Lower bounds from smaller clusters, for charges (−3, −3, +3, +4) of masses (10, 10, 2, 1)

Four point charges move in continuous three-dimensional space, with H = Σ pᵢ²/2mᵢ + Σᵢ<ⱼ qᵢqⱼ/rᵢⱼ and ħ = 1. Particles 1 to 4 have charges −3, −3, +3, +4 and masses 10, 10, 2, 1. E is the bottom of the spectrum, at zero total momentum, with identical particles symmetric in space. Labels such as 13 name groups of particles. Bound E by splitting H.

Bounds are rounded outwards (lower ones down, upper ones up). Gaps, and percentages of them, come from the printed numbers.

If H is split into pieces, E is at least the sum of their ground energies. An attraction −g/r with kinetic energy νk²/2, where the momentum k is conjugate to the separation, has the ground energy −g²/(2ν). An isolated pair has ν = 1/mᵢ + 1/mⱼ:
attracting pairs | g | ν | energy alone
13, 23 | 9 | 0.6 | −67.5
14, 24 | 12 | 1.1 | −65.45

Drop the repulsions (12, 34) and divide each particle's kinetic energy equally among its attractions. Rounded down, the pairs get ν₁₃ = ν₂₃ = 0.3; ν₁₄ = ν₂₄ = 0.55, so E ≥ −½[2 × 81/0.3 + 2 × 144/0.55] ≥ −531.82. Better, particle 1 gives all to 13; 2 gives all to 23; 3 gives 0.5 to 13 and 0.5 to 23; 4 gives 0.5 to 14 and 0.5 to 24. Then ν₁₃ = ν₂₃ = 0.35; ν₁₄ = ν₂₄ = 0.5, and E ≥ −½[2 × 81/0.35 + 2 × 144/0.5] ≥ −519.43.

At zero total momentum p₁ can be eliminated, and any combination Σcₙpₙ with cⱼ − cᵢ = 1 (and c₁ = 0) is conjugate to the separation of i and j. A semidefinite program picks
k₁₃ = 0.375p₂ + p₃ + 0.221p₄, ν₁₃ = 0.415
k₁₄ = 0.247p₂ + 0.146p₃ + p₄, ν₁₄ = 0.681
k₂₃ = −0.375p₂ + 0.625p₃ − 0.153p₄, ν₂₃ = 0.415
k₂₄ = −0.247p₂ − 0.101p₃ + 0.753p₄, ν₂₄ = 0.681
To three decimals, Σνk² is 0.2p₂² + 0.599p₃² + 1.097p₄² + 0.2p₂·p₃ + 0.2p₂·p₄ + 0.199p₃·p₄, and twice the kinetic energy is 0.2p₂² + 0.6p₃² + 1.1p₄² + 0.2p₂·p₃ + 0.2p₂·p₄ + 0.2p₃·p₄. Unrounded, the latter minus the former is positive semidefinite. So E ≥ −½[2 × 81/0.415 + 2 × 144/0.681] ≥ −406.64.

A triple can also keep part of a repulsion. Each takes a positive part of the kinetic form, which fixes its three ν (rounded here, with their shares of the isolated values; the rest of each is spent in triples that lack that pair). Its energy is at least inf (hφ)/φ for its Hamiltonian h and any φ > 0 (Barta). Here log φ is a polynomial of 255 terms in compactified distances, and Bernstein expansions verify the infimum. With optimized shares:
134 (and likewise 234): potential −5.13/r₁₃ − 5.76/r₁₄ + 6/r₃₄, with ν₁₃ = 0.2757 (46%), ν₁₄ = 0.3470 (32%), ν₃₄ = 0.1987 (13%). Its pair 14 alone would have −47.81, and the triple is above −48.379.
123: potential −3.87/r₁₃ − 3.87/r₂₃ + 4.23/r₁₂, with ν₁₃ = 0.2541 (42%), ν₂₃ = 0.2541 (42%), ν₁₂ = 0.0044 (2.2%). Its pair 13 alone would have −29.47, and the triple is above −32.083.
124: potential −6.24/r₁₄ − 6.24/r₂₄ + 4.77/r₁₂, with ν₁₄ = 0.6244 (57%), ν₂₄ = 0.6244 (57%), ν₁₂ = 0.0024 (1.2%). Its pair 14 alone would have −31.18, and the triple is above −45.301.
So E ≥ −2 × 48.379 − 32.083 − 45.301 ≥ −174.15.

From above, 200 correlated Gaussians give E ≤ −142.32, in ball arithmetic. Relative to that energy:
pieces | E ≥ | gap | seconds
pairs, equal shares | −531.82 | 274% | –
pairs, tuned shares | −519.43 | 265% | –
pairs, mixed momenta | −406.64 | 186% | 0.02
triples | −174.15 | 22% | 68
Thus −174.15 ≤ E ≤ −142.32, from the row for triples. Triples close 88% of the gap that pairs leave.

The rest is uncertified. The triples' own trial energies add up to −172.56, so up to about 5.0% of their gap comes from bounding them, and the rest from the splitting. With the repulsions dropped, the best triples would give about −389. In the Gaussian state the repulsion is 66.4 (12) and 74.2 (34), or 53% of the pairs' gap of 264.32. Each triple's mean in that state exceeds its bound. The last column is the loss, relative to |E|, of the best splitting without that triple and its copies.
triple | mean | excess, over all copies | loss without it
134 (×2) | −37.321 | 22.116 | 51%
123 | −28.392 | 3.691 | 23%
124 | −39.289 | 6.012 | 31%

The relaxations' optimal ⟨1/r⟩, beside the Gaussian state's:
pairs | coupling | pairs' optimum | triples' optimum | Gaussians
12 | +9 | dropped | 6.4 | 7.38
13, 23 | −9 | 21.7 | 12 | 11.3
14, 24 | −12 | 17.6 | 9.6 | 9.21
34 | +12 | dropped | 3.4 | 6.18